Density-matrix bounds for s-tetrazine (C₂H₂N₄) as its C–H bonds stretch, (10e, 10o)

The model geometry is planar D2h, with these bond lengths in Å: C1–N1, C1–N4, C2–N2, C2–N3 1.33; N1–N2, N3–N4 1.31; C1–H1, C2–H2 1.09. Angle: N2–N1–C1 117°. From there C1–H1 and C2–H2 are set to r = 0.9, 1.09, 1.3, 1.6, 1.9, 2.2 and 2.7 Å, the pieces moving rigidly. At each point H is the Coulomb Hamiltonian of 10 electrons in the 10 natural orbitals of a ¹Ag CASSCF/6-31G solution, with 16 inner orbitals (5 ag, 3 b₃g, 4 b₁u, 4 b₂u) kept full. This finite model is defined by its integrals in double precision, and its lower bounds say nothing about the continuum.

Orbitals at 1.09 Å (D2h labels; main atomic weights):
1 (b₁u): σ(C–H); C 2p 41%, H 1s 40%
2 (ag): σ(C–H); H 1s 43%, C 2p 38%
3 (b₃u): π(C–N, N–N); N 2p 68%, C 2p 32%
4 (b₂g): π(C–N); C 2p 63%, N 2p 37%
5 (b₁g): π(N–N); N 2p 100%
6 (au): π*(N–N); N 2p 100%
7 (b₃u): π*(C–N); C 2p 68%, N 2p 32%
8 (b₂g): π*(C–N, N–N); N 2p 63%, C 2p 37%
9 (b₁u): σ*(C–H); H 1s 58%, C 2p 22%
10 (ag): σ*(C–H); H 1s 54%, C 2p 21%

E(r) is H's lowest singlet eigenvalue, in millihartree (mEh) from −294.406 hartree. The correlation energy will mean its depth below the restricted Hartree–Fock solution of H that is reached from Φ, the closed-shell determinant of these orbitals with most weight in that state. How do the lower bounds hold up along this path, and do MP2 or coupled cluster fall below them?

Energy bounds are rounded outwards (lower ones down, upper ones up), and MP2, CCSD and CCSD(T) energies towards E. The bounds' gaps, and the percentages that follow, come from the printed numbers.

⟨H⟩ is linear in the one- and two-electron density matrices (the moments), so its minimum under conditions that every state obeys is a lower bound, here certified in interval arithmetic. The minimizing moments are called the optimum. With annihilators a, occupations n = a†a and their total N, ⟨B†B⟩ ≥ 0 for any linear combination B of monomials aa (D), a†a† (Q) or a†a (G). For aaa (T1) or a†aa (T2), the three-electron terms cancel in ⟨B†B + BB†⟩ ≥ 0. The moments are spin-invariant, and obey the sum rules ⟨X(N − 10)⟩ = ⟨XS_z⟩ = 0 for X = 1 or a†a.

Full CI gives the trial state Ψ (¹Ag), which is numerically exact, so the gaps below are the lower bounds' own slack.
r | natural occupations | weight of Φ | correlation energy | E ≤
0.9 Å | 1.99 1.99 1.95 1.88 1.86 0.14 0.12 0.05 0.01 0.01 | 0.84 | 132 | −76.111
1.09 Å | 1.98 1.98 1.95 1.88 1.86 0.14 0.12 0.05 0.02 0.02 | 0.83 | 143 | −143.262
1.3 Å | 1.96 1.96 1.94 1.88 1.86 0.14 0.12 0.05 0.04 0.04 | 0.82 | 158 | −103.053
1.6 Å | 1.94 1.92 1.91 1.88 1.86 0.14 0.12 0.09 0.08 0.05 | 0.78 | 186 | −0.297
1.9 Å | 1.94 1.87 1.86 1.83 1.81 0.19 0.17 0.14 0.13 0.06 | 0.70 | 226 | 89.99
2.2 Å | 1.94 1.86 1.86 1.70 1.64 0.36 0.30 0.15 0.13 0.06 | 0.58 | 278 | 150.73
2.7 Å | 1.94 1.86 1.85 1.48 1.18 0.82 0.52 0.15 0.14 0.06 | 0.33 | 385 | 193.16

Lower bounds, with each gap as a share of the correlation energy:
r | DQ | DQG | DQG+T1 | DQG+T1+T2
0.9 Å | −1862 (1353%) | −99.1 (17%) | −82.18 (4.6%) | −77.006 (0.68%)
1.09 Å | −2394 (1574%) | −167.9 (17%) | −150.07 (4.8%) | −144.276 (0.71%)
1.3 Å | −2623 (1595%) | −129.6 (17%) | −111.17 (5.1%) | −104.256 (0.76%)
1.6 Å | −2670 (1435%) | −30.1 (16%) | −11.42 (6.0%) | −1.898 (0.86%)
1.9 Å | −2588 (1185%) | 56.1 (15%) | 75.10 (6.6%) | 87.84 (0.95%)
2.2 Å | −2471 (943%) | 112.1 (14%) | 132.52 (6.6%) | 147.99 (0.99%)
2.7 Å | −2276 (641%) | 150.5 (11%) | 173.47 (5.1%) | 189.10 (1.1%)
mean seconds | 0.2 | 0.4 | 1.0 | 5.7

Next is the DQG optimum, uncertified. An eigenvalue is the least value of a condition's mean square over B with coefficients of norm 1 (– if above −10⁻⁵). At 2.7 Å another singlet is so close that the optimum may resemble a mixture of states.
r | DQG gap | largest difference from Ψ's occupations | T1 eigenvalue | T2 eigenvalue | gap closed by T1
0.9 Å | 22.989 | 0.013 | −0.019 | −0.028 | 74%
1.09 Å | 24.638 | 0.013 | −0.020 | −0.030 | 72%
1.3 Å | 26.547 | 0.014 | −0.021 | −0.033 | 69%
1.6 Å | 29.803 | 0.016 | −0.025 | −0.038 | 63%
1.9 Å | 33.89 | 0.026 | −0.039 | −0.068 | 56%
2.2 Å | 38.63 | 0.054 | −0.049 | −0.075 | 53%
2.7 Å | 42.66 | 0.066 | −0.046 | −0.074 | 54%

At 1.09 Å, Ψ has the leading weights |2222200000⟩ 0.835, |2221111000⟩ 0.041, |2222020000⟩ 0.030 (digits are occupations of that point's natural orbitals, in order). The DQG optimum violates T1, for example on orbitals 3 [π(C–N, N–N)], 4 [π(C–N)], 5 [π(N–N)], 6 [π*(N–N)] and 7 [π*(C–N)]. Take B₁ = a₅↑a₄↑a₃↑ and B₂ = a₇↑a₆↑a₃↑ (braces are anticommutators).
rounded mean of | Ψ | DQG
{B₁†, B₁} = n₃↑n₄↑n₅↑ + (1−n₃↑)(1−n₄↑)(1−n₅↑) = 1 − n₃↑ − n₄↑ − n₅↑ + n₃↑n₄↑ + n₃↑n₅↑ + n₄↑n₅↑ | 0.859 | 0.877
{B₂†, B₂} = n₃↑n₆↑n₇↑ + (1−n₃↑)(1−n₆↑)(1−n₇↑) | 0.016 | 0.000
{B₁†, B₂} = [n₃↑ + (1−n₃↑)]a†₄↑a†₅↑a₇↑a₆↑ = a†₄↑a†₅↑a₇↑a₆↑ | −0.077 | −0.096
In the last column B₂ has a mean square of about zero, which by Cauchy–Schwarz leaves no room for such a cross term. For B = B₁ + 6B₂, ⟨B†B + BB†⟩ = 0.877 + 36×0.000 − 12×0.096 = −0.275, against 0.511 in Ψ. Alone, this 2×2 block gives E ≥ −167.6, closing 1.2% of the gap.

That optimum also violates T2, for example on orbitals 5 [π(N–N)], 7 [π*(C–N)] and 8 [π*(C–N, N–N)]. For B = a†₇↓a₈↑a₅↑, {B†, B} = n₅↑(1−n₇↓)n₈↑ + (1−n₅↑)n₇↓(1−n₈↑) = n₇↓ − n₅↑n₇↓ + n₅↑n₈↑ − n₇↓n₈↑ has the mean 0.012 in Ψ, but −0.011 in that optimum. Alone, this inequality gives E ≥ −167.7, closing 0.8% of the gap.

At 2.7 Å, where the DQG gap is largest in mEh, Ψ has the leading weights |2222200000⟩ 0.329, |2222020000⟩ 0.203, |2221111000⟩ 0.162. The DQG optimum violates T1, for example on orbitals 2 [π(N–N)], 5 [σ(C–H)] and 6 [σ*(C–H)]. Take B₁ = a₅↓a₅↑a₂↑ and B₂ = a₆↓a₆↑a₂↑.
rounded mean of | Ψ | DQG
{B₁†, B₁} = n₂↑n₅↑n₅↓ + (1−n₂↑)(1−n₅↑)(1−n₅↓) = 1 − n₂↑ − n₅↑ − n₅↓ + n₂↑n₅↑ + n₂↑n₅↓ + n₅↑n₅↓ | 0.478 | 0.577
{B₂†, B₂} = n₂↑n₆↑n₆↓ + (1−n₂↑)(1−n₆↑)(1−n₆↓) | 0.320 | 0.249
{B₁†, B₂} = [n₂↑ + (1−n₂↑)]a†₅↑a†₅↓a₆↓a₆↑ = a†₅↑a†₅↓a₆↓a₆↑ | −0.386 | −0.402
In the last column the cross term's size exceeds the Cauchy–Schwarz limit √(0.577×0.249) = 0.379. For B = 2B₁ + 3B₂, ⟨B†B + BB†⟩ = 4×0.577 + 9×0.249 − 12×0.402 = −0.275, against 0.160 in Ψ. Alone, this 2×2 block gains next to nothing.

That optimum also violates T2, for example on orbitals 5 [σ(C–H)], 6 [σ*(C–H)] and 8 [π*(N–N)]. Take B₁ = a†₈↓a₅↓a₅↑ and B₂ = a†₈↓a₆↓a₆↑.
rounded mean of | Ψ | DQG
{B₁†, B₁} = n₅↑n₅↓(1−n₈↓) + (1−n₅↑)(1−n₅↓)n₈↓ = n₈↓ + n₅↑n₅↓ − n₅↑n₈↓ − n₅↓n₈↓ | 0.477 | 0.569
{B₂†, B₂} = n₆↑n₆↓(1−n₈↓) + (1−n₆↑)(1−n₆↓)n₈↓ | 0.320 | 0.258
{B₁†, B₂} = [(1−n₈↓) + n₈↓]a†₅↑a†₅↓a₆↓a₆↑ = a†₅↑a†₅↓a₆↓a₆↑ | −0.386 | −0.402
In the last column the cross term's size exceeds the Cauchy–Schwarz limit √(0.569×0.258) = 0.383. For B = 2B₁ + 3B₂, ⟨B†B + BB†⟩ = 4×0.569 + 9×0.258 − 12×0.402 = −0.226, against 0.156 in Ψ. Alone, this 2×2 block gains next to nothing.

MP2, CCSD (iterated from the CISD amplitudes) and CCSD(T) are floating-point values for the same H, on the restricted Hartree–Fock solution that Φ relaxes to. A value below a lower bound is marked with the first rung that shows it. A ? means that the printed bounds do not decide. Unmarked values lie above E.
r | HOMO–LUMO gap (hartree) | MP2 | CCSD | CCSD(T)
0.9 Å | 0.52 | −22.7 | −75.31 | −76.59 ?
1.09 Å | 0.51 | −85.9 | −142.31 | −143.68 ?
1.3 Å | 0.51 | −39.3 | −101.91 | −103.42 ?
1.6 Å | 0.51 | 77.2 | 1.11 | −0.60 ?
1.9 Å | 0.51 | 188.3 | 91.55 | 89.57 ?
2.2 Å | 0.39 | 276.9 | 151.61 | 149.08 ?
2.7 Å | 0.24 | 369.5 | 161.9 < DQG+T1 | 156.7 < DQG+T1
CCSD is below this H's exact energy at 2.7 Å, by at least 189.10 − 161.9 = 27.2 mEh (7.1% of the correlation energy). CCSD(T) is below this H's exact energy at 2.7 Å, by at least 189.10 − 156.7 = 32.4 mEh (8.4% of the correlation energy).

One point's lower bound and another's upper bound enclose E(2.7 Å) − E(1.09 Å), which the trial energies put at 336.422.
conditions | at least | at most | width over that
DQG | 150.5 − (−143.262) = 293.762 | 193.16 − (−167.9) = 361.06 | 20%
DQG+T1 | 173.47 − (−143.262) = 316.732 | 193.16 − (−150.07) = 343.23 | 7.9%
DQG+T1+T2 | 189.10 − (−143.262) = 332.362 | 193.16 − (−144.276) = 337.436 | 1.5%
DQG proves that 1.09 Å is the lowest of these points in this orbital space, whereas DQ cannot rule out 0.9 Å, 1.3 Å, 1.6 Å, 1.9 Å, 2.2 Å or 2.7 Å.